Building the Kantorovich potential of six electrons on 12 sites of a square lattice

A finite lattice model has six electrons, at most one per site. The sites are A (1,0), B (0,1), C (1,1), D (2,1), E (3,1), F (0,2), G (1,2), H (2,2), J (3,2), K (1,3), L (2,3), M (3,3):

    A
  B C D E
  F G H J
    K L M

The Coulomb pair energy 36/r is rounded to w = 36, 25, 18, 16, 13, 12, 11, 10 at squared distances r² = 1, 2, 4, 5, 8, 9, 10, 13. The mean occupations are ρ = A 0.2, B 0.2, C 0.4, D 0.4, E 0.4, F 0.4, G 0.4, H 0.8, J 0.4, K 0.8, L 0.8, M 0.8. A plan is a mixture of configurations (lists of occupied sites) with these means, and V is the least mean repulsion of any plan. No quantum state with these occupations has less.

The pair energies are
   B  C  D  E  F  G  H  J  K  L  M
A 25 36 25 16 16 18 16 13 12 11 10
B    36 18 12 36 25 16 11 16 13 10
C       36 18 25 36 25 16 18 16 13
D          36 16 25 36 25 16 18 16
E             11 16 25 36 13 16 18
F                36 18 12 25 16 11
G                   36 18 36 25 16
H                      36 25 36 25
J                         16 25 36
K                            36 18
L                               36

Given any potential u on the sites, call a configuration's repulsion minus its sum of u its net energy. If c is the lowest of the 924 net energies, averaging gives V ≥ c + Σ u_i ρ_i. Start from u = 0. The lowest configuration is ABEFKM, so V ≥ c = 25 + 16 + 16 + 12 + 10 + 12 + 36 + 16 + 10 + 11 + 13 + 18 + 25 + 11 + 18 = 249.

If every lowest configuration has at most k electrons in a set S, but ρ(S) > k, raising u on S by δ gains δ(ρ(S) − k), until a fuller configuration ties. Each step scans many sets for an S with a large gain. It lists the configurations that are lowest, then one that ties with them soonest and its present net energy.
1. S = CDGHJL has ρ = 3.2 but gets none from ABEFKM. ABEFLM has 1 there, at 257, so δ = 8. Now u = (0, 0, 8, 8, 0, 0, 8, 8, 8, 0, 8, 0), c = 249, V ≥ 274.6.
2. S = CDEGHJKLM has ρ = 5.2 but gets at most 4 from ABEFKM, ABEFLM, ABEHKM. CEFJKM has 5 there, at 286 − 8 − 8 = 270, so δ = 21. Now u = (0, 0, 29, 29, 21, 0, 29, 29, 29, 21, 29, 21), c = 165, V ≥ 299.8.
3. S = HJKLM has ρ = 3.6 but gets 3 from ABEHKM, CEFJKM. BDJKLM has 4 there, at 310 − 29 − 29 − 21 − 29 − 21 = 181, so δ = 16. Now u = (0, 0, 29, 29, 21, 0, 29, 45, 45, 37, 45, 37), c = 117, V ≥ 309.4.
4. S = BFGHL has ρ = 2.6 but gets at most 2 from ABEHKM, BDJKLM, CEFJKM, CEJKLM. BEHKLM has 3 there, at 315 − 21 − 45 − 37 − 45 − 37 = 130, so δ = 13. Now u = (0, 13, 29, 29, 21, 13, 42, 58, 45, 37, 58, 37), c = 91, V ≥ 317.2.
5. S = DFGHKL has ρ = 3.6 but gets at most 3 from ABEHKM, BDJKLM, BEHKLM. BDGJKL has 4 there, at 323 − 13 − 29 − 42 − 45 − 37 − 58 = 99, so δ = 8. Now u = (0, 13, 29, 37, 21, 21, 50, 66, 45, 45, 66, 37), c = 67, V ≥ 322.
6. S = ACDEGHJKLM has ρ = 5.4 but gets 5 from BDGJKL, BDJKLM, BEHKLM. CEHKLM has 6 there, at 338 − 29 − 21 − 66 − 45 − 66 − 37 = 74, so δ = 7. Now u = (7, 13, 36, 44, 28, 21, 57, 73, 52, 52, 73, 44), c = 32, V ≥ 324.8.
7. S = DFGHM has ρ = 2.8 but gets 2 from BDGJKL, BDJKLM, BEHKLM, CEHKLM. AEFHKM has 3 there, at 259 − 7 − 28 − 21 − 73 − 52 − 44 = 34, so δ = 2. Now u = (7, 13, 36, 46, 28, 23, 59, 75, 52, 52, 73, 46), c = 28, V ≥ 326.4.
8. S = GHJKM has ρ = 3.2 but gets at most 3 from AEFHKM, BDGJKL, BDGJLM, BDJKLM, BEHKLM, CEFHKM, CEFHLM, CEHKLM. AEGHKM has 4 there, at 300 − 7 − 28 − 59 − 75 − 52 − 46 = 33, so δ = 5. Now u = (7, 13, 36, 46, 28, 23, 64, 80, 57, 57, 73, 51), c = 13, V ≥ 327.4.
9. S = FGHL has ρ = 2.4 but gets at most 2 from AEFHKM, AEGHKM, BDGJKL, BDGJLM, BDJKLM, BEHKLM, CEFHKM, CEHKLM. AFHJKL has 3 there, at 313 − 7 − 23 − 80 − 57 − 57 − 73 = 16, so δ = 3. Now u = (7, 13, 36, 46, 28, 26, 67, 83, 57, 57, 76, 51), c = 7, V ≥ 328.6.
10. S = DH has ρ = 1.2 but gets 1 from AEFHKM, AEGHKM, AFHJKL, BDGJKL, BDGJLM, BEGHLM, BEHKLM, CEFHKM, CEHKLM. BDHKLM has 2 there, at 335 − 13 − 46 − 83 − 57 − 76 − 51 = 9, so δ = 2. Now u = (7, 13, 36, 48, 28, 26, 67, 85, 57, 57, 76, 51), c = 5, V ≥ 329.

No set is short now, yet the lowest configurations still can't be mixed into ρ. Maximizing over all potentials at once, a linear program, gives u = (8, 12, 43, 54, 27, 26, 73, 92, 58, 56, 76, 50), c = −6 and V ≥ 329.6. Its lowest configurations do yield a plan, which attains that bound:
probability | configuration | repulsion | sum of u
0.2 | AEGHKM | 300 | 306
0.2 | BDGJLM | 317 | 323
0.2 | CEHKLM | 338 | 344
0.2 | CFHJKL | 345 | 351
0.2 | DFHKLM | 348 | 354
Hence V = 0.2·300 + 0.2·317 + 0.2·338 + 0.2·345 + 0.2·348 = 329.6, which is 47.88 below the mean field, Σ_{i<j} w_ij ρ_i ρ_j = 377.48. Relative to that 47.88, the gap was 168% initially, 62% after step 2, 16% after step 5, 4.6% after step 8 and 1.3% after step 10.

A state with this density exceeds V by its mean net energy above c. The next configurations are BDHJKL (1 above), BDHKLM (1 above), BEGHLM (1 above), CEFHLM (1 above), DFGHLM (1 above) and DFHJKM (1 above), which ties with one other. So any state with this density, quantum or classical, whose repulsion is at most 329.7 has at least 90% of its probability on the 14 lowest ones.